Two qubits with XY exchange, and two modes with bond and anisotropic coupling

With Pauli matrices X, Y, Z and untruncated oscillators a and b, in units of a's quantum,
H = 1.5(Z₁ + Z₂) + X₁X₂ + Y₁Y₂ + a†a + 1.5b†b + 0.2(X₁X₂ + Y₁Y₂)(a + a†) + [(0.4(X₁ − X₂) + 0.2i(Y₁ − Y₂))b† + h.c.].
Bound the ground energy E from below, by sums of squares and by constraints on the ground state's moments.

Bounds are rounded outwards (lower ones down, upper ones up). Gaps and percentages come from the printed numbers, unless stated otherwise.

H is real and commutes with Z₁Z₂(−1)^(b†b) and the relabelling (2 → 1, 1 → 2, b → −b). A Ritz state with up to 6 quanta gives E ≤ −3.28748179, which is S ≈ 0.287 below the uncoupled level at −3.000. Dropping the squares A†A with A = 0.2(X₁X₂ + Y₁Y₂) + a and 1.5A†A with A = (4/15)(X₁ − X₂) + (2/15)i(Y₁ − Y₂) + b leaves −26/75 + (241/150)(Z₁ + Z₂) + (91/75)X₁X₂ + (79/75)Y₁Y₂ + 0.08Z₁Z₂, so E ≥ −3.4840, a gap of 0.68 S.

Any other squares A†A may be dropped too, if what remains acts on the qubits alone. Letting A combine a, a†, b, b† and qubit operators of the same symmetry gives −3.3066, closing 90% of that gap. Further terms in A, the best pair first, with the runners-up in brackets:
X₁X₂b and X₁X₂b†: −3.2993, 94% closed (in their place, the pair with Z₁Z₂b would reach about −3.2997 and that with Y₁Y₂b −3.3001).
(i(Y₁Z₂b − Z₁Y₂b)) and (i(Y₁Z₂b† − Z₁Y₂b†)): −3.2929, 97% closed (in their place, the pair with (X₁b − X₂b) would reach about −3.2945 and that with Y₁Y₂b −3.2991).
Y₁Y₂a and Y₁Y₂a†: −3.2898, 99% closed (in their place, the pair with (X₁b − X₂b) would reach about −3.2911 and that with Z₁Z₂a −3.2912).
(i(Y₁a − Y₂a)) and (i(Y₁a† − Y₂a†)): −3.28838, 99.5% closed (in their place, the pair with (X₁Z₂a − Z₁X₂a) would reach about −3.28838 and that with X₁X₂a −3.28933).

Pruned and rounded, such a certificate is H = R + Σ Qᵢⱼvᵢ†vⱼ, with Q positive semidefinite and given by its lower triangle:
v = (X₁X₂, Y₁Y₂, a),
Q = [0.041; 0.04, 0.041; 0.2, 0.2, 1].
v = (X₁ − X₂, i(Y₁ − Y₂), X₁Z₂ − Z₁X₂, i(Y₁Z₂ − Z₁Y₂), b, b†, X₁X₂b),
Q = [0.404; −0.369, 0.385; 0.161, −0.17, 0.079; −0.166, 0.153, −0.067, 0.069; 0.099, 0.003, −0.041, −0.037, 0.66; 0.19, −0.193, 0.086, −0.079, 0, 0.098; −0.111, −0.045, 0.004, 0.042, 0, 0, 0.742].
Expanding reproduces H's terms with oscillators, here up to adjoints and relabelling:
X₁b: 0.099 + 0.19 + 0.111 = 0.4
iY₁b: −0.003 − 0.193 − 0.004 = −0.2
X₁X₂a: 0.2
Y₁Y₂a: 0.2
a†a: 1
b†b: 0.66 + 0.098 + 0.742 = 1.5
X₁Z₂b: −0.045 − 0.041 + 0.086 = 0
iY₁Z₂b: 0.037 − 0.079 + 0.042 = 0
What remains is R = −2.054 + 1.266X₁X₂ + 1.264(Y₁Y₂ − Z₁Z₂), whose lowest eigenvalue gives E ≥ −3.32. This short version closes 83% of the first gap.

Allowing every A that is linear in the oscillators is the same as minimizing ⟨H⟩ over moments of degree 2 with all ⟨A†A⟩ ≥ 0, and gives −3.287522. An eigenstate also has ⟨[H, O]⟩ = 0, which that optimum violates. Of the most violated cases, these four gain most, with shares from unrounded bounds:
[H, Z₁Z₂a] = 0.2(X₁X₂ + Y₁Y₂) − Z₁Z₂a + 0.4(X₁Z₂ab − X₁Z₂b†a − Z₁X₂ab + Z₁X₂b†a) − 0.8i(Y₁Z₂ab + Y₁Z₂b†a − Z₁Y₂ab − Z₁Y₂b†a) has the mean 7.6e-4. Imposed alone, it closes under 1% of what is left.
[H, Z₁a] = 0.2i(X₁Y₂ − Y₁X₂) − Z₁a + 2i(X₁Y₂a − Y₁X₂a) + 0.4(X₁ab − X₁b†a) − 0.8i(Y₁ab + Y₁b†a) + 0.4i(X₁Y₂a² + X₁Y₂a†a − Y₁X₂a² − Y₁X₂a†a) has the mean −3.6e-4. Imposed alone, it closes under 1% of what is left.
[H, X₁X₂a] = −0.2 + 0.2Z₁Z₂ − X₁X₂a + 3i(X₁Y₂a + Y₁X₂a) + 0.4(X₁Z₂ab − X₁Z₂b†a − Z₁X₂ab + Z₁X₂b†a) has the mean 5.4e-4. Imposed alone, it closes under 1% of what is left.
[H, Y₁Y₂a] = −0.2 + 0.2Z₁Z₂ − 3i(X₁Y₂a + Y₁X₂a) − Y₁Y₂a − 0.8i(Y₁Z₂ab + Y₁Z₂b†a − Z₁Y₂ab − Z₁Y₂b†a) has the mean 2.3e-4. Imposed alone, it closes under 1% of what is left.
A ground state has ⟨O†[H, O]⟩ ≥ 0 as well, since O cannot lower its energy. The cases that limit the fourth moments are
O = a²: ⟨0.4(X₁X₂a†²a + Y₁Y₂a†²a) + 2a†²a²⟩ ≤ 0.
O = ab: ⟨0.4(X₁a†b†a − X₂a†b†a) + 0.2i(Y₁a†b†a − Y₂a†b†a) + 0.2(X₁X₂a†b†b + Y₁Y₂a†b†b) + 2.5a†b†ab⟩ ≤ 0.
O = b²: ⟨0.8(X₁b†²b − X₂b†²b) + 0.4i(Y₁b†²b − Y₂b†²b) + 3b†²b²⟩ ≤ 0.

In the table O runs over the products whose commutator fits the degree, and ⟨Oᵢ†[H, Oⱼ]⟩ is a positive matrix. A row keeps the bound from a subset of its constraints if that came out higher.
constraints | moments | lower bound | gap/S | time
degree 2: squares | 44 | −3.287522 | 1.4e-4 | 20 ms
and [H, O] | 44 | −3.287517 | 1.2e-4 | 20 ms
and O†[H, O] | 44 | −3.287517 | 1.2e-4 | 50 ms
degree 4: squares alone | 189 | −3.287522 | 1.4e-4 | 0.2 s
and O†[H, O] for O = a², ab, b² | 189 | −3.2874830 | 4.2e-6 | 0.1 s
and [H, O] | 189 | −3.28748240 | 2.1e-6 | 0.2 s
and O†[H, O] | 189 | −3.28748205* | 9.1e-7 | 0.5 s
*Proved, but the solver was too inaccurate to tell whether these constraints give more.
Squares of degree 4 alone gain nothing, as their quartic terms cannot cancel. The solver's residuals are bounded with the ground state's ‖aᵏψ‖ ≤ 0.4ᵏ and ‖bᵏψ‖ ≤ 0.8ᵏ, which follow from taking those powers for O. Maximizing ⟨H⟩ under the last row's constraints gives E ≤ −3.2874815 with no trial state.

With ⟨H⟩ held below the Ritz bound, the sixth row encloses these moments of the equal mixture of ground states:
moment | first row's optimum (uncertified) | proved
⟨Z₁⟩ | −0.891 | [−0.8916, −0.8915]
⟨X₁X₂⟩ | −0.136 | [−0.1357, −0.1356]
⟨Y₁Y₂⟩ | −0.073 | [−0.0733, −0.0732]
⟨X₁b⟩ | −0.248 | [−0.2482, −0.2481]
⟨iY₁b⟩ | 0.210 | [0.2097, 0.2098]
⟨X₁X₂a⟩ | −0.017 | [−0.0168, −0.0167]
⟨Y₁Y₂a⟩ | −0.012 | [−0.0118, −0.0117]
⟨a²⟩ | 0.006 | [0.0057, 0.0058]
⟨a†a⟩ | 0.003 | [0.0028, 0.0029]